A moment bootstrap for the ionic t–V model on the chain with third-neighbour bonds at n = 3/4

Spinless fermions move on an infinite one-dimensional lattice with sites A and B in each cell. Each cell's bonds, with the far end's cell offset in brackets, are of two types:
  α (first neighbours): A–B, B–A(1), with t = 1, V = 3
  β (third neighbours): A–B(1), B–A(2), with t = 0.25, V = 0.75
Each site has four bonds.

  H = Σ_bonds [−t T_ij + V n_i n_j] + Σ_sites ε n_i,

with T_ij = c†_i c_j + h.c. and n_i = c†_i c_i. Here ε = 2 on A; ε = −2 on B. There are n = 3/4 fermions per site, or 3/2 per cell, and e is the ground-state energy per site. Which families of operators raise the lower bound on e most?

Bounds on e are rounded outwards (lower ones down, upper ones up). Gaps and percentages come from the rounded bounds.

For any operators O_a, the matrix ⟨O_a† O_b⟩ is positive semidefinite. The expectation values (moments) of a ground state averaged over the symmetries of H obey this. So the least energy of all symmetric moments that do, and that have the given density, is a lower bound, which a sum of squares certifies. Sites are named by position, so B1 is site B of cell 1. The equations of motion
  [c(A2), H] = −0.25 [c(B0) + c(B3)] − [c(B1) + c(B2)] + 2 c(A2) + 0.75 [n(B0) + n(B3)] c(A2) + 3 [n(B1) + n(B2)] c(A2),
  [c(B1), H] = −0.25 [c(A0) + c(A3)] − [c(A1) + c(A2)] − 2 c(B1) + 0.75 [n(A0) + n(A3)] c(B1) + 3 [n(A1) + n(A2)] c(B1)
suggest which O to try.

Positive density matrices on single bonds, kept throughout, give e ≥ 1.07460. At that optimum the amplitudes g = ⟨c†_i c_j⟩ around site A have Σg² = 4 × 0.195² ≈ 0.152, within Pauli's limit ⟨n⟩(1 − ⟨n⟩) = 0.594 × 0.406 ≈ 0.241. Operators are taken from windows: those of radius 0 to 6, counted in bonds, around the site B0 hold 1, 5, 11, 17, 23, 29 and 35 sites. Taking as O every c_i and c†_i in the largest window gives 1.17112. With windows of radius 0, 1, 2, 3, 5 and 6 this bound is 1.07460, 1.14863, 1.16532, 1.17002, 1.17099 and 1.17112.

Upper bounds come from trial states. Uncorrelated sites, filled at random so as to minimize just the on-site terms, have energy 1.375. A Hartree–Fock state with about equal densities on equivalent sites gives e ≤ 1.20453. Matrix-product states of bond dimension 16, 40 and 100 give e ≤ 1.20078, 1.20072 and 1.20071. A gap is the distance from a lower bound to 1.20071, relative to the energy 1.375 − 1.20071 = 0.17429 gained over the uncorrelated sites.

Each round now tries every remaining family and keeps the best. One-site operators fill the window of radius 4, and the others that of radius 3, which has 28 bonds. Here a pair i, j is a bond; a triple i, j, k is any three connected sites; l is two bonds from i; ñ_i = n_i − ½. Adjoints are included. The 6-site ρ is the density matrix of the sites A0 B0 A1 B1 A2 B2. A ground state also has ⟨[H, O]⟩ = 0, which is tried for number-conserving O of low degree whose equation needs no new moments. Each entry is the rise of the rounded lower bound, in percent of the distance 0.02959 from 1.17112 to the upper bound, and 0 stands for anything under 0.05.
family | new moments at first | round 1 | round 2 | round 3 | round 4
{n_i, c†_i c_j} | 213 | 7.2 | 1.4 | 0.2 | kept
c_i c_j | 64 | 0 | 0 | 0 | 0
ñ_i c_j | 386 | 74.4 | 6.1 | kept | kept
c_i c_j c_k | 561 | 0 | 0.1 | 0 | 0
c†_i c_l | 228 | 0 | 0 | 0 | 3.7
c_i c_l | 132 | 0 | 0.7 | 0 | 0
6-site ρ | 362 | 84.7 | kept | kept | kept
⟨[H, O]⟩ = 0 | 0 | no equations | 0.1 | 0 | 0
Once {n_i, c†_i c_j} is in, the gain from c†_i c_l grows from 0% to 3.7%. Once 6-site ρ is in, the gain from c_i c_l grows from 0% to 0.7%. Most of what ñ_i c_j offered in round 1 is also supplied by 6-site ρ. Most of what {n_i, c†_i c_j} offered in round 1 is also supplied by 6-site ρ.

In the ladder each row adds to those above it. The last columns are some uncertified means at one optimum. Sums and limits use their unrounded values.
added | moments | largest matrix | seconds for this solve alone | lower bound | gap | n_i on A | n_i on B | T_ij on α | T_ij on β | n_i n_j on β | Σg² | Pauli's limit
bonds only | 6 | 2 | <0.1 | 1.07460 | 72% | 0.594 | 0.906 | 0.390 | 0.390 | 0.500 | 0.152 | 0.241
c_i | 54 | 35 | <0.1 | 1.17112 | 17% | 0.570 | 0.930 | 0.313 | 0.128 | 0.500 | 0.057 | 0.245
6-site ρ | 416 | 35 | 0.3 | 1.19618 | 2.6% | 0.558 | 0.942 | 0.283 | 0.125 | 0.518 | 0.048 | 0.247
ñ_i c_j | 738 | 91 | 1 | 1.19799 | 1.6% | 0.557 | 0.943 | 0.284 | 0.117 | 0.519 | 0.047 | 0.247
{n_i, c†_i c_j} | 903 | 91 | 2 | 1.19805 | 1.5% | 0.557 | 0.943 | 0.284 | 0.116 | 0.520 | 0.047 | 0.247
c†_i c_l | 1387 | 158 | 4 | 1.19915 | 0.90% | 0.557 | 0.943 | 0.283 | 0.116 | 0.520 | 0.047 | 0.247
all the others at once | 1970 | 158 | 7 | 1.19928 | 0.82% | 0.557 | 0.943 | 0.283 | 0.115 | 0.520 | 0.047 | 0.247

From the bound 1.19915 after round 4, leaving out {n_i, c†_i c_j} costs 0.00116; c†_i c_l costs 0.00110; 6-site ρ costs 0.00075; c_i costs 0.00061; ñ_i c_j costs 0.00027.

Result: 1.19928 ≤ e ≤ 1.20071, a gap of 0.82%. The best mean-field energy found, 1.20453, is too high by 0.00382 to 0.00525.